A ring of 22 squares around 2/5 of a flux quantum

· · · · A · ·
B C D E F · ·
G ○ ○ H I J ·
K ○ ○ L M N O
P Q ○ R S · ·
· T U V · · ·

A flux f = 2/5 threads the hole ○, and the lettered unit squares are field-free, with Neumann walls. Bound the lowest eigenvalue λ₁ of the continuum magnetic Laplacian.

Bounds, including those on the difference between two levels, are rounded outwards (lower ones down, upper ones up). Gaps and that difference come from the printed bounds.

For an upper bound, let ψ have constant modulus, and let its phase change only across the strips from the hole to the outside: C, D, G, K and U of length 1; PQ, QT and RS of length 2; HIJ of length 3; LMNO of length 4. They cross at right angles in Q, and add like resistors, to Σ1/length = 85/12, so λ₁ ≤ (4π/5)²/(22×85/12) ≤ 0.0406.

From below, split ψ into its means on the squares and a remainder, which costs at least π². That gives 1/λ₁ ≤ 1/a + 1/π², where a is the lowest level of the squares' graph Laplacian, with the phase 4π/5 on TU. Less 0.019, that matrix has these Gaussian pivots:

square | neighbours | diagonal | pivot
A | F | 0.981 | 0.981
B | C G | 1.981 | 1.981
C | B D | 1.981 | 1.476
D | C E | 1.981 | 1.304
E | D F H | 2.981 | 2.214
F | A E I | 2.981 | 1.510
G | B K | 1.981 | 1.174
H | E I L | 2.981 | 2.374
I | F H J M | 3.981 | 2.591
J | I N | 1.981 | 1.595
K | G P | 1.981 | 1.112
L | H M R | 2.981 | 2.406
M | I L N S | 3.981 | 2.828
N | J M O | 2.981 | 1.733
O | N | 0.981 | 0.404
P | K Q | 1.981 | 1.066
Q | P T | 1.981 | 1.043
R | L S V | 2.981 | 2.325
S | M R | 1.981 | 0.468
T | Q U | 1.981 | 0.983
U | T V | 1.981 | 0.964
V | R U | 1.981 | 1.5×10⁻⁵

All 22 are positive, so a > 0.019 and λ₁ ≥ 0.0189. On Crouzeix–Raviart triangles of diameter h:

h | edges | Liu's bound | linear Ritz | gap/Ritz | time
1 | 150 | 0.0216 | 0.0270 | 20% | 50 ms
1/2 | 564 | 0.0228 | 0.0251 | 9.2% | 80 ms
1/4 | 2184 | 0.02346 | 0.02431 | 3.5% | 0.1 s
1/8 | 8592 | 0.02369 | 0.02404 | 1.5% | 0.7 s

Given Liu's bound on a higher level, Lehmann–Goerisch with quartic elements encloses two.

f | graph bound | given | λ₁ | λ₂ | strips' bound
1/10 | 0.00138 | λ₃ ≥ 0.275 | 0.001732 to 0.001733 | 0.1341 to 0.1342 | 6π²/23375 ≤ 0.00254
1/5 | 0.00545 | λ₃ ≥ 0.296 | 0.006808 to 0.006809 | 0.1169 to 0.1170 | 24π²/23375 ≤ 0.0102
3/10 | 0.0116 | λ₃ ≥ 0.322 | 0.01472 to 0.01473 | 0.09715 to 0.09716 | 54π²/23375 ≤ 0.0229
2/5 | 0.0189 | λ₃ ≥ 0.344 | 0.02386 to 0.02387 | 0.07994 to 0.07996 | 96π²/23375 ≤ 0.0406
9/20 | 0.0216 | λ₃ ≥ 0.352 | 0.02745 to 0.02746 | 0.07424 to 0.07426 | 243π²/46750 ≤ 0.0514
1/2 | 0.0228 | λ₃ ≥ 0.354 | 0.02889 to 0.02890 | 0.07210 to 0.07211 | 6π²/935 ≤ 0.0634

At f = 1/2 they avoid crossing by 0.0432 to 0.0433, and the lower quartic state has these probabilities, in percent and uncertified:

   ·    ·    ·    ·  7.1    ·    ·
 1.1  2.2  4.1  5.9  6.9    ·    ·
 0.3    ○    ○  6.5  7.0  7.5    ·
<0.1    ○    ○  6.5  6.9  7.5  8.0
 0.3  0.9    ○  5.7  6.4    ·    ·
   ·  1.7  3.0  4.5    ·    ·    ·